²⁴Na in the d5/2–s1/2–d3/2 shell model with a surface delta force

²⁴Na is modelled as three protons and five neutrons outside an inert ¹⁶O core, in the finite basis of the orbits 0d5/2, 1s1/2 and 0d3/2 at ε = 0, 0.9 and 5.1 MeV. They interact only through the surface delta force −4πA δ(Ω₁₂), with all radial integrals set to 1 and A = 1 MeV for pairs of isospin 0 and 0.7 MeV for isospin 1. Bound the ground-state energy E, the lowest of 20,564 levels.

Bounds are rounded outwards (lower ones down, upper ones up). Gaps come from the printed numbers, and each set of other percentages is rounded to sum to 100%, counting any unlisted rest.

Diagonal elements of the interaction V, in MeV:
d5/2–d5/2, J = 0…5: −2.10, −1.63, −0.48, −0.91, −0.20, −1.43
d5/2–s1/2, J = 2, 3: −0.80, −2.00 (T = 0) and −0.84, 0 (T = 1)
d5/2–d3/2, J = 1…4: −3.60, −1.43, −0.74, −1.43 (T = 0) and 0, −0.24, 0, −0.80 (T = 1)
s1/2–s1/2, J = 0, 1: −0.70, −1.00
s1/2–d3/2, J = 1, 2: −2.00, −1.20 (T = 0) and 0, −0.56 (T = 1)
d3/2–d3/2, J = 0…3: −1.40, −1.20, −0.28, −1.20
Between J = 0 pairs in d5/2, s1/2, d3/2, V ≈ [−2.10, −1.21, −1.71; −1.21, −0.70, −0.99; −1.71, −0.99, −1.40].

Average over all determinants of protons (d5/2)³, neutrons (d5/2)⁵. Pair counts times means of the unrounded V, isospin 0 then 1, are 8.75·(−1.286) + 19.25·(−0.420) for d5/2–d5/2. With Σε = 0, this centroid gives E ≤ −19.33.

H is the sum over 28 pairs of V + (ε₁ + ε₂)/7, whose lowest eigenvalues, with their (J, T), are at least −5.498 (1, 0), −3.765 (0, 1), −3.250 (3, 0) and −2.821 (2, 0). So E ≥ 28·(−5.498) ≥ −153.95. By Yang's bound one pair state holds at most 8·18/(2·24) = 3 pairs, so filling the multiplets gives E ≥ 9·(−5.498) + 9·(−3.765) + 10·(−3.250) ≥ −115.87.

Minimizing ⟨H⟩ over two-body density matrices that obey necessary conditions gives a lower bound. Coupled to good angular momentum, the matrix has 63 entries, with ⟨T²⟩ ≥ 2. D, Q and G require ⟨O†O⟩ ≥ 0 for O = aa, a†a† and a†a, and T1 and T2 require ⟨O†O + OO†⟩ ≥ 0 for a†a†a† and a†a†a, in blocks labelled by the rank and isospin of O. Where a row's optimum clearly violates a block not yet imposed, one is named. The last row gives up isospin averaging, to fix exactly Z = 3 valence protons.
conditions | blocks, largest size | E ≥ | gap | violated eigenvalue | time
D | 10, 5 | −121.01 | 978% | G(1, 0): −2.1 | 20 ms
DQ | 20, 5 | −121.01 | 978% | G(1, 0): −2.1 | 40 ms
DG | 22, 8 | −39.34 | 112% | T2(5/2, 1/2): −0.20 | 60 ms
DQG | 32, 8 | −39.34 | 112% | T2(5/2, 1/2): −0.20 | 70 ms
+T1 | 45, 22 | −39.02 | 109% | T2(5/2, 1/2): −0.14 | 0.1 s
+T2 | 60, 66 | −34.75 | 64% | – | 0.7 s
+sharp Z | 64, 130 | −32.85 | 43% | – | 12 s
From above, Hartree–Fock (0.2 s) gives −25.72 and diagonalization (20,564 states, 2 s) gives −28.76. So −32.85 ≤ E ≤ −28.76 MeV, with the lower bound from the +sharp Z row, whose own certificate isn't printed. Gaps to that upper bound are shares of 9.43 MeV, the trial state's gain below the centroid.

In the trial state, the DQG certificate's squares make up its gap of 10.58 MeV (G 93%, D 7%). Of its 12 G blocks, these matter most. Listed, from unrounded values, are the lowest eigenvalue at the DQ optimum, the MeV lost if the block is dropped, its squares' value in the trial state, and the main transitions in its leading square.
block | eigenvalue | loss | value | transitions
(1, 0) | −2.11 | 7.8 | 0.77 | 43% d3/2→d3/2, 30% d3/2→d5/2, 18% d5/2→d5/2
(2, 1) | −0.42 | 4.6 | 1.49 | 29% d3/2→s1/2, 23% s1/2→d5/2, 23% d3/2→d5/2
(1, 1) | −0.48 | 2.5 | 2.62 | 48% d3/2→d5/2, 22% d5/2→d5/2, 13% d5/2→d3/2
(3, 0) | −2.03 | 2.5 | 1.83 | 36% d3/2→d5/2, 28% d5/2→s1/2, 19% s1/2→d5/2
(2, 0) | −2.09 | 0.95 | 0.89 | 41% d3/2→s1/2, 34% d3/2→d5/2, 13% s1/2→d3/2
(3, 1) | −0.51 | 0.74 | 2.08 | 27% d5/2→s1/2, 25% d5/2→d5/2, 24% s1/2→d5/2
(0, 1) | 0.08 | 0.022 | 0.10 | 68% d3/2→d3/2, 30% d5/2→d5/2

The orbits' occupations (uncertified), and the number of pairs in the fullest J = 0 isotriplet, with I the total spin:
optimum | d5/2 | s1/2 | d3/2 | pairs | ⟨I²⟩
DQ | 4.66 | 1.43 | 1.91 | 19.00 | −276.0
DQG | 4.94 | 1.73 | 1.33 | 1.58 | 0.1
+T1 | 4.88 | 1.67 | 1.45 | 1.68 | 0.01
+T2 | 5.40 | 1.76 | 0.84 | 1.74 | 0.9
Hartree–Fock | 5.75 | 1.65 | 0.60 | 1.05 | 18.3
diagonalization | 5.63 | 1.63 | 0.74 | 1.25 | 2.0

The lowest level of each of these spins, with the same H, has these two lower bounds and upper bound:
I | DQG | +T2, proton number fixed exactly | E ≤
0 | −39.33 | −32.85 | −27.42
1 | −39.23 | −32.65 | −28.76
2 | −38.95 | −32.25 | −28.54
3 | −38.52 | −31.63 | −27.97
4 | −37.93 | −30.77 | −28.01
5 | −37.17 | −29.65 | −26.66
6 | −36.21 | −28.24 | −25.12
These figures can't order I = 0, 2, 3, 4 or 5 against I = 1. Above the I = 1 level, I = 6 lies at 0.52 to 7.53 MeV.